Exactly solvable pieces for the spin-1 Heisenberg model on a six-coordinated trigonal net, J = (−1, 2/3)

Spins 1 sit on an infinite six-coordinated trigonal net. Its 3D cell has six sites (A1 to A6), and A2(−1,0,0) is A2 shifted by (−1,0,0) cells. Each cell's 18 bonds form two symmetry classes:
class 1, J₁ = −1: A1–A2, A1–A2(−1,0,0), A1–A4, A1–A4(0,1,0), A2–A3, A2–A3(0,0,1), A3–A5, A3–A5(0,1,0), A4–A6, A4–A6(0,0,1), A5–A6, A5–A6(1,0,0) (making a connected net)
class 2, J₂ = 2/3: A1–A3(−1,0,1), A1–A6(0,1,0), A2–A4, A2–A5(0,1,0), A3–A6, A4–A5(−1,0,1) (making chains)
H = Σ J Sᵢ·Sⱼ counts each bond once, with ħ = 1. Bound the ground-state energy per site, e.

Decimal bounds are rounded outwards (lower ones down, upper ones up). Gaps and percentages come from the printed numbers.

Let cₖ be the mean of ⟨S·S⟩ over class k. The classes have 2 and 1 bonds per site, so e = −2c₁ + (2/3)c₂. An operator inequality on a small piece, averaged over its symmetry copies, constrains c₁ and c₂ in any state. Minimizing e under such constraints gives a lower bound. A piece's sites are numbered as listed, and a sum of spins shares its letter with its quantum number.

Single bonds allow −2 ≤ c₁, c₂ ≤ 1, so e ≥ −10/3, with the optimum c = (1, −2).

Stars.
(a) On the two-arm star {A1, A6(0,1,0), A3(−1,0,1)}, K = S₂+S₃ and T = S₁+K give S₁·K = (1/2)T(T+1) − (1/2)K(K+1) − 1, with minimum −3 at (K, T) = (2, 1) (next −2 at (1, 0), then −1 at (1, 1) and (2, 2)). Its two bonds of class 2 give 2c₂ ≥ −3, which the last optimum's −4 violates.
By c₁ ≤ 1 and (a), e = 2(−c₁) + (1/3)(2c₂) ≥ −2 − 1 = −3, now at c = (1, −3/2).

Simplices gain nothing, as c = (1, −3/2) still satisfies the one inequality kept for these pieces: 2c₁ + c₂ ≥ −3, from equal weights on the triangle {A1, A2, A4}.

Complete multipartite pieces gain nothing, as c = (1, −3/2) still satisfies the one inequality kept for these pieces: 2c₁ + 2c₂ ≥ −6, from equal weights on the square {A1, A5(0,1,0), A2, A6(0,1,0)} (opposite corners first).

Pieces with weighted inner bonds.
(b) On the triangle {A1, A2, A4}, K = S₂+S₃ and T = S₁+K give −S₁·K + S₂·S₃ = −(1/2)T(T+1) + K(K+1) − 1, with minimum −2 at (K, T) = (0, 1) and (1, 2) (next −1 at (2, 3), then 0 at (1, 1)). Its bonds 1–2, 1–3 (class 1) and 2–3 (class 2), counted with their weights, give −2c₁ + c₂ ≥ −2, which the last optimum's −7/2 violates.
(c) On the triangle {A1, A2, A4}, K = S₂+S₃ and T = S₁+K give −2S₁·K + S₂·S₃ = −T(T+1) + (3/2)K(K+1), with minimum −3 at (K, T) = (1, 2) and (2, 3) (next −2 at (0, 1), then 1 at (1, 1)). Its bonds 1–2, 1–3 (class 1) and 2–3 (class 2), counted with their weights, give −4c₁ + c₂ ≥ −3, which the last optimum's −11/2 violates.
By (b) and (c), e = (1/3)(−2c₁ + c₂) + (1/3)(−4c₁ + c₂) ≥ −2/3 − 1 = −5/3, now at c = (1/2, −1).

Trial states give upper bounds.
Point the spins in a plane, with A1 at 0°, A2 at 45°, A3 at 0°, A4 at 315°, A5 at 315°, A6 at 270°, and turn them by 0°, 0° and 90° per cell along the three axes. Then c₁ = cos 45° and c₂ = cos 90°, so e ≤ −1.4142.

Each row keeps the pieces above it, except in the last column. Gaps run from the exact fractions above to the −1.4142 of the coplanar state, relative to its magnitude.
pieces added | inequalities kept for these pieces (the strongest for each left side) | e ≥ | gap | e ≥ from these and single bonds
single bonds | 4 | −3.3334 | 136% | −3.3334
stars | 6 | −3.0000 | 112% | −3.0000
simplices | 1 | −3.0000 | 112% | −3.3334
complete multipartite pieces | 1 | −3.0000 | 112% | −3.3334
pieces with weighted inner bonds | 40 | −1.6667 | 18% | −1.6667
Of the inequalities kept in all rows together, 43 aren't printed above, as no bound in the table needs them.

So −1.6667 ≤ e ≤ −1.4142. The coplanar state, with c ≈ (0.7071, 0), leaves slack 0.5858 in (b) and 0.1716 in (c). Multiplied by 1/3 and 1/3, that is 77% and 23% of the gap of 0.2525. With e ≤ −1.4142, single bonds and the lettered inequalities force 0.207 ≤ c₁ ≤ 0.879; −1.500 ≤ c₂ ≤ 0.515.

Varying J₂ alone needs no new inequality. The bound is then a broken line:
J₂ | optimal c | e ≥
0 to 1/2 | (1, 1) | −2 + J₂
1/2 to 1 | (1/2, −1) | −1 − J₂
1 to 2 | (1/4, −3/2) | −1/2 − (3/2)J₂
From J₂ = 0 to 1/2 the bound equals the energy of the fully polarized state, which is therefore a ground state there.